Bounds on the spin states of a square of two-orbital ions with eight electrons

The cluster has eight orbitals and eight electrons, with model parameters in eV:
- ions A, B, C and D: orbitals a and b at ε = 0; U = 3, J = 0.7
Each atom has Σ εᵢnᵢ + U Σ nᵢ↑nᵢ↓, plus Kanamori's (U − 5J/2)nᵢnⱼ − 2J Sᵢ·Sⱼ + J(c†ᵢ↑c†ᵢ↓cⱼ↓cⱼ↑ + h.c.) for each pair of its orbitals. The hopping −t Σσ (c†ᵢσ cⱼσ + h.c.) has t = 0.4 for A(a)–B(a), B(a)–C(a), C(a)–D(a) and A(a)–D(a).

E(S) is this finite model's lowest energy with total spin S, measured from 3.6 eV, the rounded minimum without hopping. Which spin is lowest, and how much of the Hilbert space does a proof need?

Bounds are rounded outwards (lower ones down, upper ones up, after a tiny safety margin that can shift even round values). Unless stated otherwise, differences and percentages come from the printed numbers.

Write n(s) for an atom with n electrons and spin s. The atomic multiplets used below are
- A, B, C and D: 1(1/2) at 0; 2(1) at 0.9; 2(0) at 2.3; 3(1/2) at 5.5

Sort the states of spin S into classes by the multiplet on each atom, merging classes that differ by a symmetry of the bond pattern. If a state's parts have lengths xₖ, then ⟨H⟩ ≥ Σ fₖxₖ² − 2Σ τₖₗxₖxₗ, where fₖ is class k's atomic energy and τₖₗ, for l < k, is the norm of the hopping between two classes. So this comparison matrix's lowest eigenvalue bounds E(S) from below. H also conserves the parity of the electron count in each of {A(a), B(a), C(a), D(a)}, A(b), B(b), C(b) and D(b), so each parity sector can have its own matrix, and E(S) is at least the least of their bounds. Numerically a lowest state lies in (even, odd, odd, odd, odd) for S = 0 and 3. There the matrix has 14 classes for S = 0 and four classes for S = 3.

class | A B C D | f | τ to earlier rows, S = 0 | τ to earlier rows, S = 3 | x² at the bound, S = 0 | true weight
1 | 2(1) 2(1) 2(1) 2(1) | 0 | – | – | 0.819 | 0.904
2 | 2(1) 2(1) 2(1) 2(0) | 1.4 | – | – | 0.031 | <10⁻⁵
3 | 2(1) 2(0) 2(1) 2(0) | 2.8 | – | no such state | 0.0002 | <10⁻⁵
4 | 2(1) 2(1) 2(0) 2(0) | 2.8 | – | no such state | 0.003 | 0.001
5 | 3(1/2) 2(1) 1(1/2) 2(1) | 3.7 | – | – | 0.008 | <10⁻⁵
6 | 3(1/2) 2(1) 2(1) 1(1/2) | 3.7 | 1.26 to 1, 0.800 to 2, 0.400 to 4, 0.980 to 5 | 0.800 to 1, 0.800 to 2, 1.13 to 5 | 0.128 | 0.093
7 | 3(1/2) 2(0) 2(1) 1(1/2) | 5.1 | 0.566 to 2, 0.566 to 3, 0.400 to 4, 0.400 to 5 | no such state | 0.002 | <10⁻⁵
8 | 3(1/2) 2(1) 1(1/2) 2(0) | 5.1 | 0.693 to 6, 0.400 to 7 | no such state | 0.003 | 0.001
9 | 3(1/2) 2(1) 2(0) 1(1/2) | 5.1 | 0.566 to 2, 0.566 to 3, 0.400 to 4, 0.400 to 5, 0.400 to 8 | no such state | 0.002 | <10⁻⁵
10 | 2(0) 2(0) 2(0) 2(0) | 5.6 | – | no such state | <10⁻⁵ | <10⁻⁵
11 | 3(1/2) 2(0) 1(1/2) 2(0) | 6.5 | 0.490 to 7, 0.490 to 9 | no such state | 0.00005 | <10⁻⁵
12 | 3(1/2) 2(0) 2(0) 1(1/2) | 6.5 | 0.693 to 4, 0.693 to 8, 0.800 to 10, 0.566 to 11 | no such state | 0.0003 | <10⁻⁵
13 | 3(1/2) 1(1/2) 3(1/2) 1(1/2) | 7.4 | 0.938 to 6, 0.490 to 7, 0.490 to 9, 0.490 to 12 | no such state | 0.002 | <10⁻⁵
14 | 3(1/2) 3(1/2) 1(1/2) 1(1/2) | 7.4 | 0.693 to 6, 0.400 to 7, 0.400 to 9, 0.400 to 12 | no such state | 0.001 | 0.0007

With their entries unrounded, the matrices' lowest eigenvalues are at least −0.501 and −0.202. Next, keep all states below a cut in f. Alone they give an upper bound. Keeping their coupling to the rest, whose own block is replaced by floors from its comparison matrix, gives a lower bound. For S = 0 the cuts keep 3, 39, 373 and 1457 of 1764 states. The last row is a verified diagonalization, and the others took 67 s in all.

method | E(0) | E(1) | E(2) | E(3)
classes by charge alone | ≥ −0.562 | ≥ −0.561 | ≥ −0.548 | ≥ −0.344
classes by multiplet | ≥ −0.582 | ≥ −0.539 | ≥ −0.416 | ≥ −0.209
classes by multiplet and parity | ≥ −0.501 | ≥ −0.456 | ≥ −0.357 | ≥ −0.202
cut at 1 eV | [−0.501, 0.001] | [−0.456, 0.001] | [−0.357, 0.001] | [−0.202, 0.001]
cut at 3 eV | [−0.501, 0.001] | [−0.456, 0.001] | [−0.357, 0.001] | [−0.202, 0.001]
cut at 6 eV | [−0.407, −0.400] | [−0.377, −0.372] | [−0.314, −0.310] | [−0.202, −0.201]
cut at 10 eV | [−0.407, −0.406] | [−0.377, −0.376] | [−0.314, −0.313] | [−0.202, −0.201]
all states | [−0.4061, −0.4060] | [−0.3766, −0.3765] | [−0.3131, −0.3130] | [−0.2017, −0.2016]

For S = 0 the multiplet bound in the sector shown misses the last row's upper end by 0.095 eV, or 23% of |E(0)|, which measures the gain from hopping. Making the true state's couplings between classes all negative accounts for 1% of the unrounded slack; that part is interference around loops of classes. Finer classes needn't help: for S = 0, splitting the charge classes by multiplet lowers the bound. The ground state is a singlet, as the same diagonalization puts the spins not shown at or above −0.01 eV, and the triplet is 29.4 to 29.6 meV higher. Given its upper bound, the rows down to the cut at 6 eV already exclude the other spins shown.

With every hopping scaled, the bound by multiplet and parity and a numerical eigenvector give these brackets.

factor | E(0) | E(1) | E(2) | E(3) | width/|E(0)|
0.25 | [−0.02731, −0.02691] | [−0.02458, −0.02428] | [−0.01912, −0.01897] | [−0.01093, −0.01092] | 1.5%
0.5 | [−0.1127, −0.1063] | [−0.1014, −0.0965] | [−0.0790, −0.0765] | [−0.04509, −0.04508] | 6.0%
1.5 | [−1.244, −0.854] | [−1.173, −0.809] | [−0.934, −0.709] | [−0.51735, −0.51734] | 46%
2 | [−2.281, −1.406] | [−2.223, −1.353] | [−1.812, −1.235] | [−1.00380, −1.00379] | 62%